Ground-state phase diagram of the Ising model on the hexagonal lattice of chains

The infinite hexagonal lattice of chains consists of the integer points (x, y, z), with metric R² = 3x² + 3xy + 3y² + 2z². Each site has a spin σ = ±1, and H = Σ J σᵢσⱼ, counting each pair once, with couplings labelled by symmetry class.

class | R² | example | pairs per site
1 | 2 | (0,0,0) to (0,0,1) | 1
2 | 3 | (0,0,0) to (1,0,0) | 3
3 | 5 | (0,0,0) to (1,0,1) | 6
4 | 8 | (0,0,0) to (0,0,2) | 1

Bound the ground-state energy per site, E₀, for all real J₁, J₂, J₃ and J₄.

With spatial averages C = ⟨σᵢσⱼ⟩, the energy per site is E = J₁C₁ + 3J₂C₂ + 6J₃C₃ + J₄C₄. An inequality that holds in every state of a small cluster can be averaged over all the cluster's symmetry images. That makes it a linear constraint on these moments in any configuration, periodic or not. Below, a, b, c, … are the values on a cluster's sites, in order, and brackets give the classes of their pairs.

On the straight row a (0,0,0), b (0,0,1), c (0,0,2) [ab, bc in class 1; ac in 4], ⟨(a−b+c)²⟩ = 3 − 4C₁ + 2C₄ ≥ 1, as the sum is odd, so L₁ = 1 − 2C₁ + C₄ ≥ 0.
On the right triangle a (0,0,0), b (1,0,0), c (0,0,1) [ac in 1; ab in 2; bc in 3], (b+c−a)² ≥ 1 gives L₂ = 1 − C₁ − C₂ + C₃ ≥ 0.
On (0,0,0), (1,0,1), (0,0,2) [ab, bc in 3; ac in 4], (a−b+c)² ≥ 1 gives L₃ = 1 − 2C₃ + C₄ ≥ 0.
On the sites of L₃, (a+b+c)² ≥ 1 gives L₄ = 1 + 2C₃ + C₄ ≥ 0.
On (0,0,0), (0,1,0), (1,0,1) [ab in 2; ac, bc in 3], (a+b−c)² ≥ 1 gives L₅ = 1 + C₂ − 2C₃ ≥ 0.
On the sites of L₅, (a+b+c)² ≥ 1 gives L₆ = 1 + C₂ + 2C₃ ≥ 0.
On (0,0,0), (1,0,0), (0,1,0) [all pairs in class 2], (a+b+c)² ≥ 1 gives L₇ = 1 + 3C₂ ≥ 0.
On the sites of L₂, (a−b+c)² ≥ 1 gives L₈ = 1 + C₁ − C₂ − C₃ ≥ 0.
On the sites of L₁, (a+b+c)² ≥ 1 gives L₉ = 1 + 2C₁ + C₄ ≥ 0.
On a (0,0,0), b (1,0,0), c (0,1,0), d (0,0,1), e (1,0,1) [ad, be in 1; ab, ac, bc, de in 2; ae, bd, cd, ce in 3], ⟨(a+b+c−d−e)²⟩ = 5 − 4C₁ + 8C₂ − 8C₃ ≥ 1, so L₁₀ = 1 − C₁ + 2C₂ − 2C₃ ≥ 0.
On the sites of L₁₀, ⟨(a+b+c+d+e)²⟩ = 5 + 4C₁ + 8C₂ + 8C₃ ≥ 1, so L₁₁ = 1 + C₁ + 2C₂ + 2C₃ ≥ 0.
On a (0,0,−1), b (0,0,0), c (1,0,0), d (0,1,0), e (0,0,1) [ab, be in 1; bc, bd, cd in 2; ac, ad, ce, de in 3; ae in 4], ⟨(a−b+c+d+e)²⟩ = 5 − 4C₁ − 2C₂ + 8C₃ + 2C₄ ≥ 1, so L₁₂ = 2 − 2C₁ − C₂ + 4C₃ + C₄ ≥ 0.
On the sites of L₁₂, ⟨(a+b−c−d+e)²⟩ = 5 + 4C₁ − 2C₂ − 8C₃ + 2C₄ ≥ 1, so L₁₃ = 2 + 2C₁ − C₂ − 4C₃ + C₄ ≥ 0.
On the sites of L₁₂, ⟨(b+c+d−a−e)²⟩ = 5 − 4C₁ + 6C₂ − 8C₃ + 2C₄ ≥ 1, so L₁₄ = 2 − 2C₁ + 3C₂ − 4C₃ + C₄ ≥ 0.
On the sites of L₁₂, ⟨(a+b+c+d+e)²⟩ = 5 + 4C₁ + 6C₂ + 8C₃ + 2C₄ ≥ 1, so L₁₅ = 2 + 2C₁ + 3C₂ + 4C₃ + C₄ ≥ 0.

These, with the obvious 1 − C₄ ≥ 0, enclose a polytope with 12 vertices. As E is linear, its least value at a vertex bounds E₀ from below.

vertex | k with Lₖ = 0 | C₁ | C₂ | C₃ | C₄ | E
I | 1, 2, 3, 5, 8, 10, 13, 14 | 1 | 1 | 1 | 1 | J₁ + 3J₂ + 6J₃ + J₄
II | 1, 2, 6, 7, 10, 12 | 1 | −1/3 | −1/3 | 1 | J₁ − J₂ − 2J₃ + J₄
III | 2, 4, 6, 8, 9, 11, 12, 15 | −1 | 1 | −1 | 1 | 3J₂ + J₄ − J₁ − 6J₃
IV | 5, 7, 8, 9, 11, 13 | −1 | −1/3 | 1/3 | 1 | 2J₃ + J₄ − J₁ − J₂
V | 3, 5, 7, 9, 10, 13, 14 | −1/3 | −1/3 | 1/3 | −1/3 | (6J₃ − J₁ − 3J₂ − J₄)/3
VI | 1, 2, 3, 4, 8, 9, 12, 13 | 0 | 1 | 0 | −1 | 3J₂ − J₄
VII | 1, 3, 4, 7, 9, 14, 15 | 0 | −1/3 | 0 | −1 | −J₂ − J₄
VIII | 1, 7, 10, 14 | 1/3 | −1/3 | 0 | −1/3 | (J₁ − 3J₂ − J₄)/3
IX | 6, 7, 11 | 1/3 | −1/3 | −1/3 | 1 | (J₁ − 3J₂ − 6J₃ + 3J₄)/3
X | 1, 4, 6, 7, 11, 12, 15 | 1/3 | −1/3 | −1/3 | −1/3 | (J₁ − 3J₂ − 6J₃ − J₄)/3
XI | 5, 7, 10 | −1/3 | −1/3 | 1/3 | 1 | (6J₃ + 3J₄ − J₁ − 3J₂)/3
XII | 7, 9, 11, 15 | −1/3 | −1/3 | 0 | −1/3 | (−J₁ − 3J₂ − J₄)/3

Periodic structures realize these:
I: σ = +1 everywhere.
II: σ = −1 only where y ≡ 0 mod 2 (2-site cell).
III: σ = −1 only where z ≡ 0 mod 2 (2-site cell).
IV: σ = −1 only where y + z ≡ 0 mod 2 (2-site cell).
V: σ = −1 only where x − y − z ≡ 0 mod 3 (3-site cell).
VI: σ = −1 only where z ≡ 0, 1 mod 4 (4-site cell).
VII: σ = −1 only where 2y + z ≡ 0, 1 mod 4 (4-site cell).
VIII: σ = +1 only where 2x − 2y − z ≡ 0, 1 mod 6 (6-site cell).
IX: σ = −1 only where 2x − 2y + 3z ≡ 0, 1, 4 mod 6 (6-site cell).
X: σ = −1 only where 2x − 2y − z ≡ 0, 1, 2 mod 6 (6-site cell).
XI: σ = +1 only where 2x − 2y + 3z ≡ 0, 1 mod 6 (6-site cell).
XII: σ = −1 only where 2x − 2y − z ≡ 0, 1, 3 mod 6 (6-site cell).

As all 12 are realized, the bound is always exact. A realized vertex is a ground state wherever no adjacent vertex (in brackets) is lower, for example:
X: J₁ + 2J₄ ≥ 0 (II), 3J₂ + J₄ ≥ J₁ + 3J₃ (III), 12J₂ + 6J₃ ≥ J₁ + 2J₄ (VI), 6J₃ ≥ J₁ + 2J₄ (VII), J₄ ≥ 0 (IX), 3J₃ ≥ J₁ (XII).
XI: J₁ + 3J₂ + 3J₃ ≥ 0 (I), J₁ ≥ 3J₃ (II), J₁ ≤ 0 (IV), J₄ ≤ 0 (V).
XII: 6J₂ + 2J₄ ≥ J₁ + 9J₃ (III), 3J₃ + 2J₄ ≥ J₁ (IV), J₁ ≥ 2J₄ (VII), J₁ ≥ 3J₃ (X).

The last table starts from the box in which each moment has its own range, and admits the Lₖ by cluster size. It counts the region's vertices and those that a structure realizes. The searches whose results were kept took 1 s.

inequalities | vertices | realized | relative volume
none | 16 | 2 | 10.9
up to 3 sites | 14 | 8 | 1.22
up to 5 sites | 12 | 12 | 1.00